One- and two-photon Jaynes–Cummings model: lowest level of a sector

A doublet (σz = ±1, σ₊ = σ₋† = |↑⟩⟨↓|) couples to an untruncated oscillator a. In units of a's quantum,
H = a†a + 0.1σz + 0.1(a²σ₊ + a†²σ₋) + 0.2(aσ₊ + a†σ₋).
Enclose the lowest energy E among the states that H connects to |1,↓⟩ (one quantum).

Bounds are rounded outwards (lower ones down, upper ones up). Gaps, misses and percentage errors come from the printed numbers.

a²σ₊ annihilates |1,↓⟩, and aσ₊ and a†²σ₋ alternately generate |1,↓⟩, |0,↑⟩, |2,↓⟩, |1,↑⟩, |3,↓⟩, …. In this chain d(n) = ⟨n|H|n⟩ and β(n) = ⟨n−1|H|n⟩², counting sites from 0.
|j+1,↓⟩: d(2j) = (j+1) − 0.1 = j + 0.9, β(2j) = 0.01j(j+1).
|j,↑⟩: d(2j+1) = j + 0.1, β(2j+1) = 0.04(j+1).
Thus d = 0.9, 0.1, 1.9, 1.1, 2.9, 2.1, 3.9, 3.1, … and β = 0, 0.04, 0.02, 0.08, 0.06, 0.12, 0.12, 0.16, ….

For any weight q > 0, a link can lower the energy by at most qψ(n)² + (β/q)ψ(n−1)², by a completed square. So H ≥ diag R, with R(n) = d(n) − q(n) − β(n+1)/q(n+1) and q(0) = 0. The weights q(2j) = 0.5(j+1) and q(2j+1) = 0.05(j+1) give, for n ≥ 1,
R(2j) = j + 0.9 − 0.5(j+1) − 0.8 = 0.5j − 0.4,
R(2j+1) = j + 0.1 − 0.05(j+1) − 0.02(j+1) = 0.93j + 0.03.
So R = 0.1, 0.03, 0.1, 0.96, 0.6, … and E ≥ R(1) = 0.03.

Now keep sites 0 to 3 exact. For the tail, q(2j) = 0.5(j+1) and q(2j+1) = 0.5(j+1) give, for n ≥ 1,
R(2j) = j + 0.9 − 0.5(j+1) − 0.08 = 0.5j + 0.32,
R(2j+1) = j + 0.1 − 0.5(j+1) − 0.02(j+1) = 0.48j − 0.42.
Beyond site 3, R(n) ≥ R(5) = 0.54 ≥ x = 0.042, so there the pivots of H − x, eliminated inwards by p(n) = d(n) − x − β(n+1)/p(n+1), are at least q(n). From q(4) = 1.5, rounding down:
p(3): 1.058 − 0.06/1.5 → 1.018
p(2): 1.858 − 0.08/1.018 → 1.7794
p(1): 0.058 − 0.02/1.7794 → 0.0467
p(0): 0.858 − 0.04/0.0467 → 0.0014
All are positive, so E ≥ 0.042. The state ψ = (12, −50, 4, −1) has Σψ² = 2661 and Σdψ² = 129.6 + 250 + 30.4 + 1.1 = 411.1, and the links subtract 2(600√0.04 + 200√0.02 + 4√0.08) ≥ 298.83, so ⟨H⟩ ≤ (411.1 − 298.83)/2661 ≤ 0.0422.

The coupling lowers the level by S = d(1) − E ≈ 0.0579. Each row is a separate certificate, whose pivots keep more digits than the worked ones.
last site kept | lower (pivots) | upper (chain cut there) | gap/S | time
1 | 0.033 | 0.053 | 0.35 | 2 ms
2 | 0.04212 | 0.04259 | 0.0081 | 2 ms
3 | 0.042132 | 0.042150 | 3.1e-4 | 2 ms
4 | 0.04214051 | 0.04214079 | 4.8e-6 | 4 ms
5 | 0.0421405869 | 0.0421405930 | 1.1e-7 | 4 ms

The bound 0.03 misses by 21% of S, of which 36% is ⟨R⟩ − R(1) and 64% the dropped squares. Uncertified, ⟨a†a⟩ ≈ 0.0636 and ⟨σz⟩ ≈ 0.886.

Second-order perturbation theory about site 1 gives 0.1 − 0.04/0.8 − 0.02/1.8 ≈ 0.0389, which is too low by 5.6% of S.

With the couplings scaled by λ, new round weights, and the miss and S taken from each row's upper bound:
λ | bound from the least R | E | its miss/S
0.25 | 0.09475 | [0.09619, 0.09620] | 38%
0.5 | 0.08250 | [0.08494, 0.08495] | 16%
1.5 | −0.0450 | [−0.0232, −0.0231] | 18%
2 | −0.1400 | [−0.1057, −0.1056] | 17%
3 | −0.3800 | [−0.3093, −0.3092] | 17%